Searching for the best lower bound from a fixed number of operators: the π electrons of cyclopropenone with its O–C2 bond stretched to 1.35 Å

Cyclopropenone (C₃H₂O, SMILES O=C1C=C1, with its heavy atoms numbered from the left), with its O–C2 bond stretched from 1.19 to 1.35 Å. Bond lengths in Å: C2–C3, C2–C4 1.43. We keep 4 electrons in 4 atom-centred combinations of RHF/6-31G orbitals, and freeze the other 24. They are 1 = p(O), 2 = p(C2), 3 = p(C3), 4 = p(C4).

Let a_p and b_p remove an up and a down electron from orbital p, and E_pq = a_p†a_q + b_p†b_q. Then H = Σ h_pq E_pq + ½ Σ (pq|rs) (E_pq E_rs − δ_qr E_ps) is defined by these rounded integrals, with h_pq = h_qp and (pq|rs) = (qp|rs) = (rs|pq). Any others are set to zero. That can drop small repulsion integrals, apart from their mean field, which we add to h. With that and the rounding, this H is only a model of the active space. Energies are in millihartree.
h11 = −1482, h22 = −1365, h33 = −1154, h44 = −1154, h12 = −112, h13 = 8, h14 = 8, h23 = −105, h24 = −105, h34 = −129
(11|11) = 789, (11|22) = 346, (11|33) = 188, (11|44) = 188, (22|22) = 654, (22|33) = 315, (22|44) = 315, (33|33) = 633, (33|44) = 325, (44|44) = 633
(12|12) = 4, (23|23) = 3, (24|24) = 3, (34|34) = 4
(11|12) = −14, (11|13) = 7, (11|14) = 7, (11|23) = −5, (11|24) = −5, (22|12) = −11, (22|23) = −3, (22|24) = −3, (33|12) = −6, (33|13) = 6, (33|23) = −3, (33|24) = 2, (33|34) = −8, (44|12) = −6, (44|14) = 6, (44|23) = 2, (44|24) = −3, (44|34) = −8

E₀ is the lowest energy of this finite-basis H for 4 electrons with total spin 0. ⟨H⟩ is linear in the moments γ_pq = ⟨E_pq⟩ and Γ(pq|rs) = ⟨E_pq E_rs⟩ − δ_qr γ_ps, the spin-free one- and two-electron reduced density matrices (RDMs). As H is real, we can take the state to be real, with γ_pq = γ_qp and Γ(pq|rs) = Γ(rs|pq) = Γ(qp|sr). Minimizing ⟨H⟩ over all values of the moments that meet a chosen set of necessary conditions is a semidefinite program, and gives a lower bound (the variational 2-RDM method, or bootstrap).

Our operators are the excitations E_pq, the triplet excitations M_pq = √6 b_p†a_q, the singlet pairs S_pq = b_q a_p + b_p a_q, the triplet pairs T_pq = √6 a_q a_p, the hole pairs S† and T†, and c_p = √2 a_p and c†. The square roots only clear fractions. Averaging a state over all directions of its spin leaves γ and Γ unchanged, so we always do so, for trial states too. Then γ and Γ determine the averages of our operators' products. Normal ordering gives
⟨E_pq†E_rs⟩ = δ_pr γ_qs + Γ(qp|rs)
⟨M_pq†M_rs⟩ = 3δ_pr γ_qs − Γ(qp|rs) − 2Γ(qs|rp)
⟨S_pq†S_rs⟩ = Γ(pr|qs) + Γ(ps|qr)

The N-representability conditions that we impose are:
- Sum rules, two for the number of electrons and one for the total spin: Σ γ_pp = 4, Σ_r Γ(pq|rr) = 3γ_pq and Σ_r Γ(pr|rq) = 0.
- Box bounds: 0 ≤ γ_pp ≤ 2, 0 ≤ Γ(pp|qq) ≤ 4, and any other γ is within ±1 and Γ within ±2.
- ⟨A†A⟩ ≥ 0 for each single operator A above.
- The square O†O has ⟨O†O⟩ ≥ 0 for every real combination O of the operators in a chosen basis, so that their moment matrix ⟨A†B⟩ is positive semidefinite. It has a block for each type of operator, and the constant 1 counts as type E. Complete blocks give the P (S, T), Q (S†, T†) and G (E, M) conditions.

This H is small enough to diagonalize, so we do that first. To make a trial state, we take the main kets of the exact lowest state, and optimize and round their amplitudes. This trial state, which we don't normalize, gives an upper bound. In its kets, pq creates the singlet pair a_p†b_q† + a_q†b_p†, and pp creates a_p†b_p†.
ψ = 50|11 34⟩ + 39|12 34⟩ + 33|11 33⟩ + 33|11 44⟩ + 31|11 23⟩ + 31|11 24⟩ + 25|12 33⟩ + 25|12 44⟩ − 20|13 22⟩ − 20|14 22⟩ + 15|11 22⟩ + 11|22 34⟩ + 7|22 33⟩ + 7|22 44⟩
Its energy is U ≈ −3934.973, and its correlation energy, counted from the determinant of its most occupied natural orbitals, is 45. The orbitals hold 1.50, 0.77, 0.86 and 0.86 electrons, each rounded separately. By the gap we mean U minus the lower bound, and by a gain or loss a rise or fall of the lower bound. We also solve with complete blocks beforehand, and use that bound and E₀ to judge our progress and decide when to stop.

We start with these operators in the basis:
Complete blocks: S†, T†
The bound is then −4260.

We may add 15 operators, and want the smallest gap. We first choose them greedily. At each step we look for single operators or small groups that would rule out the current minimizer, and shortlist them, mainly by cheap estimates that use ψ. We try each candidate by solving again, and keep the one that raises the bound most per operator. Those that we show or work through are picked afterwards: the winner, and a sample that favours large gains and violations. Choices are made before rounding, and ties or very near ties are broken arbitrarily. Gains, losses and computed bounds follow from the rounded gaps, so a very small gain or loss shows as zero. Moments, matrix entries, weights and other diagnostics are each rounded from unrounded values, so they can disagree in the last digits, or show as zero when small. Numbers are computed in floating point unless they are called proved. Proved bounds are rounded outwards, and the windows between them come from the printed numbers, as do percentages. By the minimizer we mean the optimal moments, taken near their analytic centre if they aren't unique.

In tables, O combines the new operators, and perhaps some already in the basis, so that its square has a negative average at the minimizer.

Steps 1 to 3, showing only what we keep:
step | gap | add | O | ⟨O†O⟩ | in ψ | gain
1 | 325 | S12, S22 | S12 − S22 | −3.8 | 0.56 | 181
2 | 143.9 | S11 | S11 − 0.9 S12 | −1.7 | 0.68 | 48.5
3 | 95.4 | S34 | S22 − 0.9 S34 − 0.7 S12 | −2.6 | 0.75 | 32.6

The dual solution is a certificate: it writes ⟨H⟩ as the bound plus nonnegative terms, such as weighted squares. A term's slack is its value in ψ, so the slacks add up to the gap and show where the bound, or ψ, falls short. In a tight certificate, an operator's square can therefore have a large weight only if the operator nearly annihilates ψ. A certificate's split into squares isn't unique, so squares that we quote in different places can come from different splits. If a square averages to −v at the minimizer, forcing it up to zero should raise the bound by about kv²/2, where k is its stiffness. A new operator often gains more than that, since it allows other squares too. One extra solve gives the stiffness of every square: 1/k = gᵀ(∇²Φ)⁻¹g, where g is the gradient of that average with respect to the independent moments, and Φ = −μ Σ log det is the interior-point solver's barrier, summed over the blocks and scalar inequalities, at the central path's point with μ = gap/200.

Step 4. The gap is 62.8. We try 22 candidates, and show 7.
The off-diagonal moments that lower the minimizer's energy most, relative to ψ, are γ23 = 0.43 (0.40 in ψ; coefficient −210 in ⟨H⟩, counting every term with this moment) and γ24 = 0.43 (0.40 in ψ; coefficient −210 in ⟨H⟩).
add | lowest eigenvector of the enlarged matrix | eigenvalue −v | eigenvector's square in ψ | k | kv²/2 | gain
E33, E34, E44 | 0.8 E33 − 0.4 E44 − 0.4 E34 | −0.086 | 0.14 | 320 | 1.2 | 1.0
M31, M32, M33, M34 | 0.8 M34 − 0.5 M32 + 0.3 M31 − 0.2 M33 | −0.87 | 0.066 | 4.0 | 1.5 | 0.6
M31, M32, M34 | 0.7 M34 − 0.6 M32 + 0.3 M31 | −0.73 | 0.13 | 4.9 | 1.3 | 0.5
S23 | 0.8 S22 − 0.5 S12 − 0.4 S23 + 0.2 S11 + … | −0.053 | 0.019 | 16 | <0.1 | 0.0
S23, S24, S33, S44 | 0.5 S33 + 0.5 S44 − 0.4 S23 − 0.4 S24 + … | −0.74 | 0.054 | 41 | 11 | 48.9
S23, S33 | 0.8 S33 − 0.5 S23 − 0.2 S34 + 0.2 S12 + … | −0.61 | 0.026 | 43 | 8.0 | 14.6
S24, S44 | 0.8 S44 − 0.5 S24 − 0.2 S34 + 0.2 S12 + … | −0.61 | 0.026 | 43 | 8.0 | 14.6
We keep S23, S24, S33 and S44. The operator S33 − S34 takes an electron from the antibonding combination of p(C3) and p(C4), φ3 − φ4 (where φ_p is orbital p), which holds only 0.06 electrons. So its square averages to only 0.13 in ψ, against 0.44 for S33 alone. The new certificate has S33 in the square of S33 − 0.55 S34 − 0.47 S23 + 0.23 S24 + …, with weight 64.

Step 5. The gap is 13.85. We try 17 candidates, and show 8.
(a) The minimizer has Γ(13|33) = −0.171 (−0.08 in ψ; coefficient 12 in ⟨H⟩), Γ(11|33) = 1.24, Γ(12|33) = 0.66, Γ(13|31) = −0.57, Γ(13|32) = −0.43, Γ(22|33) = 0.61, Γ(23|32) = −0.16, Γ(23|33) = 0.151 and Γ(33|33) = 0.186. For O = S33 − 0.8 S23 + 0.7 S13,
⟨O†O⟩ = 2Γ(33|33) + 0.64[Γ(22|33) + Γ(23|32)] + 0.49[Γ(11|33) + Γ(13|31)] − 3.2Γ(23|33) + 2.8Γ(13|33) − 1.12[Γ(12|33) + Γ(13|32)] = 0.37 + 0.29 + 0.33 − 0.48 − 0.48 − 0.26 = −0.23, against 0.082 in ψ.
Adding S13 would give the enlarged matrix the lowest eigenvalue −0.24, whose eigenvector's square has stiffness 120, which suggests a gain of 3.5. It gains 3.94.
(b) The minimizer has Γ(14|44) = −0.171 (−0.08 in ψ; coefficient 12 in ⟨H⟩), Γ(11|44) = 1.24, Γ(12|44) = 0.66, Γ(14|41) = −0.57, Γ(14|42) = −0.43, Γ(22|44) = 0.61, Γ(24|42) = −0.16, Γ(24|44) = 0.151 and Γ(44|44) = 0.186. For O = S44 − 0.8 S24 + 0.7 S14,
⟨O†O⟩ = 2Γ(44|44) + 0.64[Γ(22|44) + Γ(24|42)] + 0.49[Γ(11|44) + Γ(14|41)] − 3.2Γ(24|44) + 2.8Γ(14|44) − 1.12[Γ(12|44) + Γ(14|42)] = 0.37 + 0.29 + 0.33 − 0.48 − 0.48 − 0.26 = −0.23, against 0.082 in ψ.
Adding S14 would give eigenvalue −0.24 and stiffness 120, so we expect 3.5. It gains 3.94.
Gains from other candidates: E13 and E24 → 0.09; E14 and E23 → 0.09; E41, E42 and E44 → 0.26; M11 and M21 → 0.40; M21, M22 and M23 → 1.33; M21, M22 and M24 → 1.33.
We keep S13, which takes a singlet pair from p(O) and p(C3).

Step 6. The gap is 9.91. We try 14 candidates, and show 6.
(a) The minimizer has γ11 = 1.484 (1.501 in ψ), Γ(11|22) = 0.981 (0.94 in ψ), Γ(11|12) = 0.633 (0.624 in ψ; coefficient −28 in ⟨H⟩), Γ(11|11) = 0.990 and Γ(12|21) = 0.16. For O = M11 + 0.8 M21,
⟨O†O⟩ = [3γ11 − 3Γ(11|11)] + 0.64[3γ11 − 2Γ(11|22) − Γ(12|21)] − 4.8Γ(11|12) = 1.482 + 1.491 − 3.038 = −0.065, against 0.014 in ψ.
Adding M11 and M21 would give eigenvalue −0.042 and stiffness 860, so we expect 0.76. They gain 0.50.
(b) The minimizer has Γ(23|42) = −0.076 (−0.14 in ψ; coefficient 0 in ⟨H⟩), γ33 = 0.863, γ34 = 0.801, γ44 = 0.864, Γ(23|32) = −0.159 and Γ(24|42) = −0.175. For O = E23 − E24,
⟨O†O⟩ = [γ33 + Γ(23|32)] + [γ44 + Γ(24|42)] − 2[γ34 + Γ(23|42)] = 0.704 + 0.689 − 1.450 = −0.057, against 0.089 in ψ.
Adding E23 and E24 would give eigenvalue −0.029 and stiffness 120, so we expect 0.05. They gain 0.02. The new minimizer satisfies this square mainly by moving Γ(23|42) from −0.076 to −0.104.
(c) The minimizer has γ11 = 1.484 (1.501 in ψ) and Γ(11|22) = 0.98 (0.94 in ψ). For A = M11, B = M21 and C = M34,
⟨A†A⟩ = 3γ11 − 3Γ(11|11) = 1.48
⟨A†B⟩ = −3Γ(11|12) = −1.899, ⟨B†B⟩ = 3γ11 − 2Γ(11|22) − Γ(12|21) = 2.33
⟨A†C⟩ = −Γ(11|34) − 2Γ(13|41) = −0.06, ⟨B†C⟩ = −Γ(12|34) − 2Γ(14|32) = 0.23, ⟨C†C⟩ = 3γ44 − 2Γ(33|44) − Γ(34|43) = 0.97
So O = A + 0.8B − 0.1C has ⟨O†O⟩ = −0.082, against 0.019 in ψ.
Adding M11, M21 and M34 would give eigenvalue −0.050 and stiffness 450, so we expect 0.56. They gain 0.54.
Gains from other candidates: E23, E24 and E33 → 0.02; M11, M21 and M22 → 0.61; S14 → 0.19.
We keep M11 and M21. The operator M21 + 1.6 M11 puts an electron into the bonding combination of p(C2) and p(O), φ2 + 1.6φ1, which already holds 1.96 electrons. So its square averages to only 0.11 in ψ, against 2.5 for M21 alone. The new certificate has M21 in the square of M11 + 0.79 M21, with weight 10.

Step 7. The gap is 9.41. We try 23 candidates, and show 11.
Slack in each block or other part of the certificate, leaving out any that rounds to zero: M 0.1, S 4.7, S† 4.5, T† 0.1.
(a) The minimizer has Γ(23|42) = −0.08 (−0.14 in ψ; coefficient 0 in ⟨H⟩) and Γ(14|32) = −0.46 (−0.40 in ψ; coefficient 0 in ⟨H⟩). For A = M34, B = M43, C = M22 and D = M21,
⟨A†A⟩ = 3γ44 − 2Γ(33|44) − Γ(34|43) = 1.00
⟨A†B⟩ = −3Γ(34|34) = −0.60, ⟨B†B⟩ = 3γ33 − 2Γ(33|44) − Γ(34|43) = 1.00
⟨A†C⟩ = −Γ(22|34) − 2Γ(23|42) = −0.36, ⟨B†C⟩ = −Γ(22|34) − 2Γ(23|42) = −0.36, ⟨C†C⟩ = 3γ22 − 3Γ(22|22) = 1.87
⟨A†D⟩ = −Γ(12|34) − 2Γ(14|32) = 0.24, ⟨B†D⟩ = −Γ(12|43) − 2Γ(13|42) = 0.25, ⟨C†D⟩ = 3γ12 − 3Γ(12|22) = 1.49, ⟨D†D⟩ = 3γ11 − 2Γ(11|22) − Γ(12|21) = 2.36
So O = A + B + 0.9C − 0.8D has ⟨O†O⟩ = −0.40, against 0.040 in ψ.
Adding M22, M34 and M43 would give eigenvalue −0.13 and stiffness 70, so we expect 0.59. They gain 1.18, and separately they gain 0.11, 0.04 and 0.05.
(b) The minimizer has Γ(12|21) = 0.151 (0.124 in ψ; coefficient 4 in ⟨H⟩) and Γ(11|22) = 0.970 (0.936 in ψ). For A = M11, B = M22 and C = M24,
⟨A†A⟩ = 3γ11 − 3Γ(11|11) = 1.474
⟨A†B⟩ = −Γ(11|22) − 2Γ(12|21) = −1.271, ⟨B†B⟩ = 3γ22 − 3Γ(22|22) = 1.866
⟨A†C⟩ = −Γ(11|24) − 2Γ(12|41) = 0.391, ⟨B†C⟩ = 3γ24 − 3Γ(22|24) = 0.760, ⟨C†C⟩ = 3γ44 − 2Γ(22|44) − Γ(24|42) = 1.52
So O = A + B − 0.7C has ⟨O†O⟩ = −0.069, against 0.038 in ψ.
Adding M22 and M24 would give eigenvalue −0.034 and stiffness 1000, so we expect 0.58. They gain 0.72, and separately they gain 0.11 and 0.09.
Gains from other candidates: E13, E14 and E24 → 0.01; M12, M34 and M43 → 0.43; M22 → 0.11; M23 → 0.11; M24 → 0.09; M34 → 0.04; M34 and M43 → 0.40; M43 → 0.05; S14 → 0.26.
We keep M22, M34 and M43.

Step 8. The gap is 8.23. We try 10 candidates, and show 6.
Terms with most slack, taking at most one from each block: the square of S12 − 0.83 S22 − 0.53 S11 + 0.16 S33 + … with weight 64 has 3.6; the square of S22† + 0.7 S23† + 0.62 S24† − 0.38 S14† + … with weight 28 has 2.0.
add | eigenvector | −v | in ψ | k | kv²/2 | gain
M12 | 0.6 M22 + 0.5 M11 + 0.4 M12 + 0.4 M34 + … | −0.0042 | 0.0020 | 890 | 0.01 | 0.01
M13 | 0.5 M43 + 0.5 M34 − 0.4 M21 − 0.4 M13 + … | −0.0049 | 0.0068 | 960 | 0.01 | 0.01
M14 | 0.6 M11 + 0.4 M21 + 0.4 M14 − 0.4 M34 + … | −0.0088 | 0.0093 | 770 | 0.03 | 0.01
M23 | 0.6 M23 − 0.5 M22 + 0.4 M21 + 0.3 M43 + … | −0.036 | 0.031 | 240 | 0.16 | 0.16
M24 | 0.7 M24 − 0.5 M22 + 0.3 M21 + 0.3 M34 + … | −0.029 | 0.031 | 310 | 0.13 | 0.15
S14 | 0.5 S24 − 0.4 S44 − 0.4 S14 − 0.4 S33 + … | −0.0083 | 0.039 | 1500 | 0.05 | 0.09
We keep M23, which moves an electron from p(C3) to p(C2) and flips its spin. The new certificate has M23 in the square of M23 + 0.75 M43 + 0.65 M34 + 0.19 M21 + …, with weight 7.8, and its cross terms with M23 supply 9.0 of the coefficient 16 of γ13 in ⟨H⟩.

With 15 operators added, the bound is −3943.04 and the gap is 8.07.

Later choices can make earlier ones redundant, so we next try swaps. We take out each of the added operators in turn, try up to 20 likely others in its place, and list the best of them. For up to seven rounds we make the best swap, unless it gains very little. After the first round, a table may show only the best swap and a random sample of the others.

Swap 1. The gap is 8.07.
take out | gap without it | put in | gap then
M11 | 8.23 | M24 | 6.81
M21 | 8.45 | M24 | 6.90
M22 | 8.54 | M24 | 7.10
M23 | 8.23 | M24 | 8.08
M34 | 8.58 | M24 | 6.39
M43 | 8.56 | M24 | 6.38
S11 | 16.18 | S14 | 14.08
S12 | 58.3 | S14 | 51.9
S13 | 11.88 | M24 | 7.95
S22 | 32.8 | M24 | 29.66
S23 | 9.03 | M24 | 7.92
S24 | 9.97 | M33 | 8.62
S33 | 34.3 | M24 | 28.87
S34 | 33.7 | M24 | 21.85
S44 | 30.6 | M24 | 25.33
Without M43, the minimizer has Γ(14|22) = −0.24 (−0.30 in ψ; coefficient 0 in ⟨H⟩) and γ24 = 0.424 (0.397 in ψ; coefficient −210 in ⟨H⟩). For A = M22, B = M24 and C = M21,
⟨A†A⟩ = 3γ22 − 3Γ(22|22) = 1.87
⟨A†B⟩ = 3γ24 − 3Γ(22|24) = 0.783, ⟨B†B⟩ = 3γ44 − 2Γ(22|44) − Γ(24|42) = 1.47
⟨A†C⟩ = 3γ12 − 3Γ(12|22) = 1.475, ⟨B†C⟩ = 3γ14 − Γ(12|24) − 2Γ(14|22) = −0.65, ⟨C†C⟩ = 3γ11 − 2Γ(11|22) − Γ(12|21) = 2.38
So O = A − 0.9B − 0.8C has ⟨O†O⟩ = −0.12, against 0.087 in ψ.
We swap M43 for M24.

Swap 2. The gap is 6.38.
Slack by part: M 0.3, S 3.2, S† 1.9, T† 1.0.
take out | gap without it | put in | gap then
M11 | 7.44 | M44 | 6.41
M21 | 7.43 | M43 | 6.90
M24 | 8.56 | M13 | 8.02
M34 | 6.39 | S14 | 6.35
S13 | 7.96 | S14 | 6.39
S34 | 23.34 | S14 | 14.65
Without M34, the minimizer has Γ(12|43) = 0.66 (0.62 in ψ; coefficient 0 in ⟨H⟩) and Γ(13|43) = −0.097 (−0.084 in ψ; coefficient 0 in ⟨H⟩). For A = S23, B = S33, C = S14 and D = S11,
⟨A†A⟩ = Γ(22|33) + Γ(23|32) = 0.468
⟨A†B⟩ = 2Γ(23|33) = 0.297, ⟨B†B⟩ = 2Γ(33|33) = 0.403
⟨A†C⟩ = Γ(12|43) + Γ(13|42) = 0.272, ⟨B†C⟩ = 2Γ(13|43) = −0.194, ⟨C†C⟩ = Γ(11|44) + Γ(14|41) = 0.706
⟨A†D⟩ = 2Γ(12|13) = −0.10, ⟨B†D⟩ = 2Γ(13|13) = 0.02, ⟨C†D⟩ = 2Γ(11|14) = −0.44, ⟨D†D⟩ = 2Γ(11|11) = 1.98
So O = A − B − 0.7C − 0.1D has ⟨O†O⟩ = −0.047, against 0.076 in ψ.
We swap M34 for S14.

Swap 3. The gap is 6.35.
take out | gap without it | put in | gap then
M11 | 7.24 | M32 | 7.21
M21 | 7.42 | M12 | 7.38
M22 | 9.05 | M12 | 8.80
M23 | 8.54 | M14 | 8.17
M24 | 8.54 | M13 | 8.17
S11 | 13.36 | M12 | 12.66
S12 | 51.9 | M12 | 50.9
S13 | 6.39 | M32 | 6.36
S14 | 6.39 | M42 | 6.36
S22 | 31.3 | M12 | 28.81
S23 | 8.28 | M43 | 8.14
S24 | 8.28 | M34 | 8.14
S33 | 25.06 | M13 | 23.58
S34 | 15.56 | M34 | 14.65
S44 | 25.06 | M14 | 23.58
These swaps would gain very little, if anything, so we stop.

A greedy search favours the blocks that it has already opened. So for each block that lacks more than 4 operators at the start, we also try filling it first, and using the others only once it stops gaining. In both stages we undo any last steps that gain little per operator. These are the operators picked, with the gap after each:
Block E first: E21 and E22 → 193.7; E33 and E34 → 138.1; E23, E32 and E44 → 91.7; E43 → 70.3; the constant → 44.1; E24 → 36.2; E42 → 25.97; E12 → 17.93; E31 → 13.86; E41 → 11.82; E13 → 11.21.
Block M first: M23 and M24 → 176.1; M13 and M14 → 118.4; M33 → 102.4; M41, M42 and M43 → 81.0; M31, M32 and M34 → 23.47; M44 → 19.26; M11 → 17.85; M12 → 17.34; M21 → 16.84.
Block S first: S12 and S22 → 143.9; S11 → 95.4; S34 → 62.8; S23, S24, S33 and S44 → 13.85; S13 → 9.91; S14 → 9.72; M13, M23, M33 and M44 → 8.10; M43 → 6.73.
Block T first: we find no operator or small group in it that is worth adding.
We also try a beam search, with a tighter shortlist. It extends each basis by only its most promising candidates, and keeps the best four such bases of each size, counting those with equal gaps as one. It picks these, with the gap after each: S12 and S22 → 143.9; S11 → 95.4; S34 → 62.8; S23, S24, S33 and S44 → 13.85; M21, M22, M23 and M24 → 8.45; S13 → 7.44; M11 → 6.39; S14 → 6.35.

We can also work downwards, by completing blocks and then repeatedly dropping the new operators that the certificate needs least, until few enough are left:
blocks completed | new operators | gap with them all | left after pruning | gap
all | 57 | 2.045 | 1, E24, E33, E44, M12, M21, M22, M23, S12, S22, S23, S24, S33, S34, S44 | 17.45
We also try completing block E or block M, but even that doesn't beat the greedy choice, so we don't prune them.

The best choice that we kept is M11, M21, M22, M23, M24, S11, S12, S13, S14, S22, S23, S24, S33, S34 and S44, with a gap of 6.35 against the greedy 8.07. It has 13 operators in common with the greedy choice.

Completing every block, which gives all of P, Q and G, would leave a gap of 2.045. Adding the T1 and T2 conditions as well, ⟨O†O + OO†⟩ ≥ 0 for every cubic O, would leave 0.241.

The sum-of-squares certificate for the conditions that we chose, rounded to rational numbers and verified in exact arithmetic, proves E₀ ≥ −3941.33. These are some of its main squares:
weight | operator | slack
93 | S22 − 0.62 S12 + 0.24 S11 − 0.23 S23 + … | 1.8
50 | S33† + 0.71 S34† + 0.58 S23† − 0.1 S12† + … | 0.6
50 | S44† + 0.67 S34† + 0.58 S24† − 0.1 S12† + … | 0.6
43 | M22 + 0.47 M11 − 0.44 M21 − 0.4 M23 + … | 0.3
29 | S22† + 0.93 S12† + 0.31 S23† + 0.31 S24† + … | 0.4
23 | S12 − 0.69 S11 + 0.58 S34 − 0.53 S23 + … | 1.2
To see why S12 and S11 go together, note that S12|12 34⟩ = S11|11 34⟩. These kets have amplitudes 39 and 50 in ψ, so they cancel in S12 − 0.78 S11. Its square averages to 0.37 in ψ, against 1.1 for S12 alone.
Note that S33†|12 44⟩ = −S34†|12 34⟩. These kets have amplitudes 25 and 39 in ψ, so they cancel in S33† + 0.64 S34†. Its square averages to 0.33 in ψ, against 1.0 for S33† alone.
Note that S44†|12 33⟩ = −S34†|12 34⟩. These kets have amplitudes 25 and 39 in ψ, so they cancel in S44† + 0.64 S34†. Its square averages to 0.33 in ψ, against 1.0 for S44† alone.

With the trial state, we have proved −3941.33 ≤ E₀ ≤ −3934.97, a window of 6.36, or 14% of ψ's correlation energy. Our earlier diagonalization gave E₀ ≈ −3935.21, so the lower bound is off by 6.12 and the upper by 0.24.